H₄³⁺ as a kite: a lower bound from the local energy, built term by term

An electron moves around these fixed nuclei, with positions (x, y, z) in bohr:
  1: charge 1 at (2.94, 0, 0)
  2: charge 1 at (−2.1, 0, 0)
  3: charge 1 at (−0.42, 1.68, 0)
  4: charge 1 at (−0.42, −1.68, 0)
E is the ground-state energy. In atomic units, without the constant repulsion between the nuclei, H = −∇²/2 + V, where V is the sum over the nuclei of −(charge)/(distance from the nucleus). Write Δ for ∇².
A variational calculation with many Gaussians gives E ≈ −1.6885 (computed). The task is to prove a lower bound without a basis set.

Terms that are alike share a coefficient, and are written as sums:
  Σ is over all the nuclei
  Σ_A is over nucleus 1
  Σ_B is over nucleus 2
  Σ_C is over nuclei 3 and 4
  Σ_K is over the pairs (2, 3) and (2, 4), 2.4 apart
  Σ_L is over the pair (3, 4), 3.4 apart
  Σ_M is over the pairs (1, 3) and (1, 4), 3.8 apart
  Σ_N is over the pair (1, 2), 5.0 apart
  Σ_U is over the triple (1, 3, 4)
Inside a sum, a, b and d are the electron's distances from the first, second and third nucleus. So |∇a| = 1 and Δa = 2/a, and c = ∇a·∇b is the cosine of the angle between the directions to the two nuclei. Also r² = x² + y² + z².

The local energy of φ = exp(−S) is
  W = Hφ/φ = V + ΔS/2 − |∇S|²/2.
For any state ψ, integration by parts gives ⟨ψ|H − W|ψ⟩ = ∫|∇ψ − ψ∇φ/φ|²/2 ≥ 0, so E ≥ inf W (Barta's inequality). Here S must be finite inside the region. It may have cusps, but no kink across a surface, which would add a delta function to W. W is concave in the coefficients of S, so optimizing them is a convex problem with one constraint for each configuration, and only a few constraints are active. Adding a multiple of f to S changes W at the rate Δf/2 − ∇S·∇f. It can raise the best bound by at most its coefficient times the sum of these rates, weighted by the active constraints' Lagrange multipliers. Limits are for ε → 0⁺. Where W diverges, the constraint is that its leading coefficient is not negative, and the rates are those of that coefficient. The rates use the printed coefficients. Multipliers and optimized values are only computed. The multipliers add up to 1, apart from those where W diverges, and negligible ones are left out. “Proved” means that W ≥ the bound was verified for all configurations by interval arithmetic on boxes, with 1/r as a coordinate far away, and with each pole bounded through its coefficient. Proved bounds are rounded down, and the gaps and their percentages come from the bounds and E as printed.

Start with S = α Σ_A(a) + β Σ_B(a) + γ Σ_C(a), a product of orbitals on all the nuclei. W's poles at the nuclei must not be negative, so α ≥ 1, β ≥ 1 and γ ≥ 1. But far away all the ∇a are parallel, so |∇S|² tends to at least 16, and the best bound is only −8. S needs each cusp only near its own nucleus.

Each new term comes from a scan of simple ones, with additive constants sized from the variational calculation. Every candidate in turn is added, with all the coefficients roughly optimized, and one is picked by how close its bound comes to the computed E, with a penalty for a long formula. The other candidates shown are sampled afterwards, favouring those that gain, but leaving out any that beat it or nearly tie. Pairs of the candidates shown are tried too, though some may be skipped. A pair is kept only if it looks clearly better than those tried that include the term picked and have no tiny coefficient. The search also tries dropping a term that it added earlier, or changing any additive constant in it. These tries are reported only when they are adopted.

Round 1. About 250 candidates are tried for a term δf, including these:
  f = Σ_N(1/(5 + ab)), Δf = Σ_N(−2a/(b(5 + ab)²) − 2b/(a(5 + ab)²) − 2c/(5 + ab)² + 2a²/(5 + ab)³ + 2b²/(5 + ab)³ + 4abc/(5 + ab)³).
  f = Σ_K(ab/(a + b)), Δf = Σ_K(2a/(b(a + b)) + 2b/(a(a + b)) + 2c/(a + b) − 2a(2 + c)/(a + b)² − 2b(2 + c)/(a + b)² + 4ab(1 + c)/(a + b)³).
  f = ln(0.5 Σ_A(exp(−0.8a)) + Σ_B(exp(−0.8a)) + Σ_C(exp(−0.8a))).
  f = Σ_C(ln(5 + a²)), Δf = Σ_C(6/(5 + a²) − 4a²/(5 + a²)²).
  f = Σ_K((a − b)⁴), Δf = Σ_K(8(a − b)³/a − 8(a − b)³/b + 24(1 − c)(a − b)²).
  f = Σ_A(ln(1 + a)), Δf = Σ_A(2/(a(1 + a)) − 1/(1 + a)²).
With all the coefficients optimized again:
  f | best δ | bound
  Σ_N(1/(5 + ab)) | −28 | −3.09
  Σ_K(ab/(a + b)) | 2.1 | −2.86
  ln(0.5 Σ_A(exp(−0.8a)) + Σ_B(exp(−0.8a)) + Σ_C(exp(−0.8a))) | −1.5 | −1.74
  Σ_C(ln(5 + a²)) | no gain (meaning under about 1% of what is left to gain)
  Σ_K((a − b)⁴) | −0.012 | −3.92
  Σ_A(ln(1 + a)) | 0.21 | −7.34
Keep ln(0.5 Σ_A(exp(−0.8a)) + Σ_B(exp(−0.8a)) + Σ_C(exp(−0.8a))), so that S = α Σ_A(a) + β Σ_B(a) + γ Σ_C(a) + δ ln(0.5 Σ_A(exp(−0.8a)) + Σ_B(exp(−0.8a)) + Σ_C(exp(−0.8a))).
With δ = −1.48, γ = 0.07, β = 0.14 and α = 0.045, E ≥ −1.747 is proved, which leaves a gap of 0.059 to the computed E.
At the optimum, the active constraints are:
  (1) (−0.76, 0, 0.86), 1.6 from nucleus 2: multiplier 0.68
  (2) (−2.63, 0, 0), 0.53 from nucleus 2: multiplier 0.21
  (3) (−0.3, 2.1, 0), 0.44 from nucleus 3: multiplier 0.11
  (4) (2.94 + ε, 0, 0), on nucleus 1: εW → α − 0.649δ − 1 (to three digits), multiplier 0.017

Round 2. About 240 candidates are tried for a term ηf, including these:
  f = ln(1.5 Σ_A(exp(−1.2a)) + Σ_B(exp(−1.2a)) + Σ_C(exp(−1.2a))).
  f = Σ_K(ln(a + b)), Δf = Σ_K(2/(a(a + b)) + 2/(b(a + b)) − 2(1 + c)/(a + b)²).
  f = √(5 + r²), Δf = 3/√(5 + r²) − r²/((5 + r²)√(5 + r²)).
  f = ln(2 Σ_A(exp(−1.2a)) + Σ_B(exp(−1.2a)) + Σ_C(exp(−1.2a))).
  f = Σ_L(ln(a² + b²)), Δf = Σ_L(12/(a² + b²) − 4a²/(a² + b²)² − 4b²/(a² + b²)² − 8abc/(a² + b²)²).
  f = ln(Σ_A(exp(−a)) + Σ_B(exp(−a)) + 1.5 Σ_C(exp(−a))).
  f = Σ_M(ab/(a + b)), Δf = Σ_M(2a/(b(a + b)) + 2b/(a(a + b)) + 2c/(a + b) − 2a(2 + c)/(a + b)² − 2b(2 + c)/(a + b)² + 4ab(1 + c)/(a + b)³).
With all the coefficients optimized again:
  f | rates at (1), (2), (3), (4) | weighted sum | best η | bound
  ln(1.5 Σ_A(exp(−1.2a)) + Σ_B(exp(−1.2a)) + Σ_C(exp(−1.2a))) | 0.33, −0.34, −0.82, −1.2 | 0.042 | 0.17 | −1.739
  Σ_K(ln(a + b)) | −0.025, −0.51, −0.57, 0 | −0.19 | −0.095 | −1.732
  √(5 + r²) | 0.39, −0.73, −0.48, 0 | 0.059 | 0.49 | −1.727
  ln(2 Σ_A(exp(−1.2a)) + Σ_B(exp(−1.2a)) + Σ_C(exp(−1.2a))) | 0.34, −0.34, −0.81, −1.2 | 0.050 | 0.16 | −1.738
  Σ_L(ln(a² + b²)) | 0.41, −0.59, −0.56, 0 | 0.093 | 0.059 | −1.743
  ln(Σ_A(exp(−a)) + Σ_B(exp(−a)) + 1.5 Σ_C(exp(−a))) | 0.20, −0.11, −0.66, −0.93 | 0.024 | 0.69 | −1.729
  Σ_M(ab/(a + b)) | 0.15, −1.0, 0.17, 2.0 | −0.055 | no gain
Keep √(5 + r²), so that S = α Σ_A(a) + β Σ_B(a) + γ Σ_C(a) + δ ln(0.5 Σ_A(exp(−0.8a)) + Σ_B(exp(−0.8a)) + Σ_C(exp(−0.8a))) + η√(5 + r²).
With η = 0.5, δ = −1.706, γ = −0.098, β = 0.02 and α = −0.103, E ≥ −1.729 is proved, which leaves a gap of 0.041.
At the optimum, the active constraints are:
  (1) (−1.45, 0, 1.01), 1.2 from nucleus 2: multiplier 0.67
  (2) (−2.15, 0.92, 0), 0.92 from nucleus 2: multiplier 0.26
  (3) (1, 1.7, 0), 1.4 from nucleus 3: multiplier 0.04
  (4) (−0.41, 1.82, 0), 0.14 from nucleus 3: multiplier 0.03
  (5) (2.94 + ε, 0, 0), on nucleus 1: εW → α − 0.649δ − 1 (to three digits), multiplier 0.1

Round 3. About 240 candidates are tried for a term ζf, including these:
  f = ln(Σ_A(exp(−1.2a)) + Σ_B(exp(−1.2a)) + 2 Σ_C(exp(−1.2a))).
  f = Σ_N((a − b)³), Δf = Σ_N(−6a²/b + 30a + 6b²/a − 30b − 12ac + 12bc).
  f = Σ_M(b/(3 + a)), Δf = Σ_M(2/(b(3 + a)) − 2b/(a(3 + a)²) − 2c/(3 + a)² + 2b/(3 + a)³).
  f = ln(Σ(exp(−0.5a))), for which, with m for the sum, ∇m = Σ((−0.5 exp(−0.5a))∇a), Δm = Σ((0.25 − 1/a) exp(−0.5a)) and Δf = Δm/m − |∇m|²/m².
  f = Σ_A(a²/(1 + a)), Δf = Σ_A(6/(1 + a) − 6a/(1 + a)² + 2a²/(1 + a)³).
The rates are left out, because not all their weighted sums are reliable.
With all the coefficients optimized again:
  f | best ζ | bound
  ln(Σ_A(exp(−1.2a)) + Σ_B(exp(−1.2a)) + 2 Σ_C(exp(−1.2a))) | 0.21 | −1.712
  Σ_N((a − b)³) | 0.00032 | −1.725
  Σ_M(b/(3 + a)) | −0.49 | −1.720
  ln(Σ(exp(−0.5a))) | −0.34 | −1.726
  Σ_A(a²/(1 + a)) | −0.021 | −1.726
Keep ln(Σ_A(exp(−1.2a)) + Σ_B(exp(−1.2a)) + 2 Σ_C(exp(−1.2a))), so that S = α Σ_A(a) + β Σ_B(a) + γ Σ_C(a) + δ ln(0.5 Σ_A(exp(−0.8a)) + Σ_B(exp(−0.8a)) + Σ_C(exp(−0.8a))) + η√(5 + r²) + ζ ln(Σ_A(exp(−1.2a)) + Σ_B(exp(−1.2a)) + 2 Σ_C(exp(−1.2a))).
With ζ = 0.2, η = 0.39, δ = −2.032, γ = −0.07, β = −0.006 and α = −0.087, E ≥ −1.713 is proved, which leaves a gap of 0.025.
At the optimum, the active constraints are:
  (1) (−1.4, 0, 0.9), 1.1 from nucleus 2: multiplier 0.49
  (2) (−1.13, 1.72, 0), 0.71 from nucleus 3: multiplier 0.25
  (3) (0.6, 1.7, 0), 1.0 from nucleus 3: multiplier 0.17
  (4) (−2.63, 0, 0), 0.53 from nucleus 2: multiplier 0.05
  (5) (−0.69, 2.03, 0), 0.44 from nucleus 3: multiplier 0.04
  (6) (2.94 + ε, 0, 0), on nucleus 1: εW → α − 0.649δ − 1.15ζ − 1 (to three digits), multiplier 0.028

Round 4. About 230 candidates are tried for a term κf, including these:
  f = Σ_M(b/(3 + a)).
  f = ln(Σ_A(exp(−0.5a)) + Σ_B(exp(−0.5a)) + 0.7 Σ_C(exp(−0.5a))).
  f = Σ_N(ln(5 + ab)), Δf = Σ_N(2a/(b(5 + ab)) + 2b/(a(5 + ab)) + 2c/(5 + ab) − a²/(5 + ab)² − b²/(5 + ab)² − 2abc/(5 + ab)²).
  f = x²y²/(5 + r²)³, Δf = 2x²/(5 + r²)³ + 2y²/(5 + r²)³ − 66x²y²/(5 + r²)⁴ + 48r²x²y²/(5 + r²)⁵.
  f = Σ_K(ln(a + b)).
  f = Σ_M(b/(0.3 + a)), Δf = Σ_M(2/(b(0.3 + a)) − 2b/(a(0.3 + a)²) − 2c/(0.3 + a)² + 2b/(0.3 + a)³).
  f = Σ_K(1/(5 + ab)), Δf = Σ_K(−2a/(b(5 + ab)²) − 2b/(a(5 + ab)²) − 2c/(5 + ab)² + 2a²/(5 + ab)³ + 2b²/(5 + ab)³ + 4abc/(5 + ab)³).
With all the coefficients optimized again:
  f | rates at (1), (2), (3), (4), (5), (6) | weighted sum | best κ | bound
  Σ_M(b/(3 + a)) | 0.017, 0.061, −0.19, −0.097, 0.053, −0.83 | −0.035 | −0.47 | −1.7077
  ln(Σ_A(exp(−0.5a)) + Σ_B(exp(−0.5a)) + 0.7 Σ_C(exp(−0.5a))) | 0.0198, −0.0661, 0.107, 0.00311, −0.0911, −0.386 | −0.0029 | no gain
  Σ_N(ln(5 + ab)) | −0.058, −0.053, −0.0079, 0.086, −0.26, 1.0 | −0.021 | no gain
  x²y²/(5 + r²)³ | 0.0042, −0.0098, −0.0054, 0.0041, −0.0017, 0 | −0.0012 | −0.80 | −1.7114
  Σ_K(ln(a + b)) | −0.041, 0.21, −0.57, −0.50, −0.16, 0 | −0.096 | −0.060 | −1.7080
  Σ_M(b/(0.3 + a)) | 0.024, 0.14, −0.43, −0.080, 0.15, −83 | −2.3 | −0.015 | −1.7115
  Σ_K(1/(5 + ab)) | 0.013, −0.0060, 0.059, −0.0062, −0.016, 0 | 0.014 | 0.41 | −1.7090
Keep Σ_M(b/(3 + a)), so that S = α Σ_A(a) + β Σ_B(a) + γ Σ_C(a) + δ ln(0.5 Σ_A(exp(−0.8a)) + Σ_B(exp(−0.8a)) + Σ_C(exp(−0.8a))) + η√(5 + r²) + ζ ln(Σ_A(exp(−1.2a)) + Σ_B(exp(−1.2a)) + 2 Σ_C(exp(−1.2a))) + κ Σ_M(b/(3 + a)).
With κ = −0.5, ζ = 0.17, η = 0.5, δ = −2.03, γ = −0.037, β = −0.022 and α = −0.161, E ≥ −1.7084 is proved, which leaves a gap of 0.020.
At the optimum, the active constraints are:
  (1) (−1.06, 0.77, 0.51), 1.2 from nucleus 3: multiplier 0.48
  (2) (−2.76, 0.42, 0), 0.78 from nucleus 2: multiplier 0.28
  (3) (0.6, 1.4, 0), 1.1 from nucleus 3: multiplier 0.22
  (4) (−0.4, 1.9, 0), 0.22 from nucleus 3: multiplier 0.02

Round 5. About 230 candidates are tried for a term νf, including these:
  f = Σ_N(ab/(a + b)), Δf = Σ_N(2a/(b(a + b)) + 2b/(a(a + b)) + 2c/(a + b) − 2a(2 + c)/(a + b)² − 2b(2 + c)/(a + b)² + 4ab(1 + c)/(a + b)³).
  f = x/(0.5 + r²), Δf = 8r²x/(0.5 + r²)³ − 10x/(0.5 + r²)².
  f = Σ_L(1/(a² + b²)), Δf = Σ_L(−12/(a² + b²)² + 8a²/(a² + b²)³ + 8b²/(a² + b²)³ + 16abc/(a² + b²)³).
  f = Σ_U(ln(a² + b² + d²)).
  f = ln(Σ_A(exp(−1.2a)) + Σ_B(exp(−1.2a)) + 0.7 Σ_C(exp(−1.2a))).
  f = Σ_N(ln(a + b)), Δf = Σ_N(2/(a(a + b)) + 2/(b(a + b)) − 2(1 + c)/(a + b)²).
The rates are left out, because not all their weighted sums are reliable.
With all the coefficients optimized again:
  f | best ν | bound
  Σ_N(ab/(a + b)) | −0.42 | −1.7014
  x/(0.5 + r²) | no gain
  Σ_L(1/(a² + b²)) | no gain
  Σ_U(ln(a² + b² + d²)) | no gain
  ln(Σ_A(exp(−1.2a)) + Σ_B(exp(−1.2a)) + 0.7 Σ_C(exp(−1.2a))) | 0.037 | −1.7069
  Σ_N(ln(a + b)) | −0.28 | −1.7055
Keep Σ_N(ab/(a + b)), so that S = α Σ_A(a) + β Σ_B(a) + γ Σ_C(a) + δ ln(0.5 Σ_A(exp(−0.8a)) + Σ_B(exp(−0.8a)) + Σ_C(exp(−0.8a))) + η√(5 + r²) + ζ ln(Σ_A(exp(−1.2a)) + Σ_B(exp(−1.2a)) + 2 Σ_C(exp(−1.2a))) + κ Σ_M(b/(3 + a)) + ν Σ_N(ab/(a + b)).
With ν = −0.43, κ = −0.4, ζ = 0.15, η = 0.15, δ = −2.031, γ = −0.076, β = 0.334 and α = 0.128, E ≥ −1.702 is proved, which leaves a gap of 0.014.
At the optimum, the active constraints with the largest multipliers are:
  (1) (−0.85, 0.64, 0), 1.1 from nucleus 3: multiplier 0.37
  (2) (−2.8, 0.5, 0), 0.86 from nucleus 2: multiplier 0.2
  (3) (0.6, 1.9, 0), 1.0 from nucleus 3: multiplier 0.19
  (4) (−1, 0, 1.5), 1.9 from nucleus 2: multiplier 0.13

Round 6. About 220 candidates are tried for a term τf, including these:
  f = Σ_C(1/(5 + a²)), Δf = Σ_C(8a²/(5 + a²)³ − 6/(5 + a²)²).
  f = Σ_N(ln(a² + b²)), Δf = Σ_N(12/(a² + b²) − 4a²/(a² + b²)² − 4b²/(a² + b²)² − 8abc/(a² + b²)²).
  f = ln(Σ(exp(−a))), for which, with m for the sum, ∇m = Σ((−exp(−a))∇a), Δm = Σ((1 − 2/a) exp(−a)) and Δf = Δm/m − |∇m|²/m².
  f = ln(Σ_A(exp(−a)) + Σ_B(exp(−a)) + 0.7 Σ_C(exp(−a))).
  f = Σ_B(a²/(1 + a)), Δf = Σ_B(6/(1 + a) − 6a/(1 + a)² + 2a²/(1 + a)³).
  f = Σ_M(ln(2 + ab)), Δf = Σ_M(2a/(b(2 + ab)) + 2b/(a(2 + ab)) + 2c/(2 + ab) − a²/(2 + ab)² − b²/(2 + ab)² − 2abc/(2 + ab)²).
  f = Σ_L((a − b)²/(a + b)²), Δf = Σ_L(4(a − b)/(a(a + b)²) − 4(a − b)/(b(a + b)²) + 4(1 − c)/(a + b)² − 4(a − b)²/(a(a + b)³) − 4(a − b)²/(b(a + b)³) + 12(1 + c)(a − b)²/(a + b)⁴).
With all the coefficients optimized again:
  f | best τ | bound
  Σ_C(1/(5 + a²)) | −0.043 | −1.7012
  Σ_N(ln(a² + b²)) | no gain
  ln(Σ(exp(−a))) | 0.31 | −1.6978
  ln(Σ_A(exp(−a)) + Σ_B(exp(−a)) + 0.7 Σ_C(exp(−a))) | 0.20 | −1.6984
  Σ_B(a²/(1 + a)) | −0.025 | −1.7013
  Σ_M(ln(2 + ab)) | no gain
  Σ_L((a − b)²/(a + b)²) | 0.0043 | −1.7012
Keep ln(Σ(exp(−a))), so that S = α Σ_A(a) + β Σ_B(a) + γ Σ_C(a) + δ ln(0.5 Σ_A(exp(−0.8a)) + Σ_B(exp(−0.8a)) + Σ_C(exp(−0.8a))) + η√(5 + r²) + ζ ln(Σ_A(exp(−1.2a)) + Σ_B(exp(−1.2a)) + 2 Σ_C(exp(−1.2a))) + κ Σ_M(b/(3 + a)) + ν Σ_N(ab/(a + b)) + τ ln(Σ(exp(−a))).
With τ = 0.3, ν = −0.46, κ = −0.35, ζ = 0.13, η = 0.14, δ = −2.441, γ = −0.111, β = 0.3457 and α = 0.148, E ≥ −1.6981 is proved, which leaves a gap of 0.0096.

In all, S = 0.148 Σ_A(a) + 0.3457 Σ_B(a) − 0.111 Σ_C(a) − 2.441 ln(0.5 Σ_A(exp(−0.8a)) + Σ_B(exp(−0.8a)) + Σ_C(exp(−0.8a))) + 0.14√(5 + r²) + 0.13 ln(Σ_A(exp(−1.2a)) + Σ_B(exp(−1.2a)) + 2 Σ_C(exp(−1.2a))) − 0.35 Σ_M(b/(3 + a)) − 0.46 Σ_N(ab/(a + b)) + 0.3 ln(Σ(exp(−a)))
gives E ≥ −1.6981. The gap is 0.57% of the binding energy, −E.